The low levels of BeH₂⁵⁺ as an evenly spaced chain

Nuclei 1–3, of charges 1, 4, 1, are fixed on the z axis at 0, 2.5 and 5. An electron in ℝ³, at distances r₁, r₂, r₃ from them, has H = −½Δ − 1/r₁ − 4/r₂ − 1/r₃ in atomic units. Which levels lie below −1.805, and in what order?

Bounds are rounded outwards (lower ones down, upper ones up). Gaps come from the printed bounds, as does the estimate's percentage error, which is rounded down.

The point group D∞h makes the sites within {1,3} equivalent. Sectors with axial angular momentum 0, 1, 2 are σ, π, δ, and g or u is the parity; πu and πg are 2-fold. The second level of σg is called 2σg. One s orbital on each of the 3 sites spans 2×σg and σu, and the 9 p orbitals span σg, 2×σu, 2×πu and πg.

Charge 4 alone has shells at −8, −2 and −8/9, and the others add −0.800 at its site. First-order perturbation theory within each shell is uncertified, and its states, described in brackets, needn't resemble the true ones. Matched to each sector's levels by rank, it puts 1σg (1s) near −8.800, 1σu (2p) near −2.887, 2σg (2s) near −2.794, 1πu (2p) near −2.752, 3σg (mostly 3d) near −1.846 and 2σu (3p) near −1.661.

By Birman–Schwinger, the levels below −(1.9)²/2 are as many as the eigenvalues above 1.9 of Σ ZᵢPᵢₙ/n, where Zᵢ is site i's charge and Pᵢₙ projects on its shell n of Sturmians (hydrogen orbitals with exponent 1.9) in the inner product of −½Δ + 1.805. Past shell N, replacing 1/n by 0 can only lower that count, and by 1/(N+1) only raise it. The larger count is finite once 6/(N+1) < 1.9, from N = 3 on. Interval arithmetic gives these numbers of levels in each sector, and of states in all:
N | σg | σu | πu | others | states | time
2 | ≥2 | ≥1 | ≥1 | ≥0 | ≥5 | 8 ms
3 | 2–3 | 1–2 | 1 | 0–1 | 5–9 | 20 ms
4 | 2–3 | 1–2 | 1 | 0 | 5–7 | 20 ms
6 | 3 | 1–2 | 1 | 0 | 6–7 | 20 ms
8 | 3 | 2 | 1 | 0 | 7 | 30 ms
Once angular momentum 3 has no level, the centrifugal term empties all higher ones. So exactly 7 states, not counting spin, lie below −1.805.

Moving the exponent from 1.9 until a count changes encloses each level E.
level | N=4 (40 ms) | N=8 (50 ms) | N=20 (0.4 s) | functions | last gap/(−E)
1σg | [−9.69, −8.01] | [−9.03, −8.48] | [−8.827, −8.759] | 320 | 0.8%
2σg | [−3.11, −2.59] | [−2.92, −2.75] | [−2.846, −2.818] | 320 | 1%
3σg | [−2.29, −1.70] | [−2.08, −1.97] | [−2.036, −2.023] | 320 | 0.6%
1σu | [−3.09, −2.51] | [−2.933, −2.878] | [−2.9177, −2.9150] | 310 | 0.09%
2σu | [−2.24, −1.56] | [−1.97, −1.84] | [−1.9374, −1.9312] | 310 | 0.3%
1πu | [−2.94, −2.35] | [−2.776, −2.706] | [−2.7564, −2.7530] | 290 | 0.1%
Of 11 pairs of levels in different sectors, these columns order 7, 8 and 11. N = 20 proves 1σg < 1σu < 2σg < 1πu < 3σg < 2σu.

The first excitation, to 1σu, costs between 5.84 and 5.92. Among the pairs of levels in different sectors that the first-order estimate orders, these bounds confirm 11 and reverse none. The estimate −1.661 for 2σu is at least 13% too high.

With all lengths times 0.5, N = 20 gives 1σg in [−9.611, −9.588], 1σu in [−3.8982, −3.8971], 2σg in [−3.523, −3.510], 1πu in [−3.30595, −3.30536], 3σg in [−2.2053, −2.2024] and 2σu in [−1.84412, −1.84318]. So these levels have the same order at both sizes.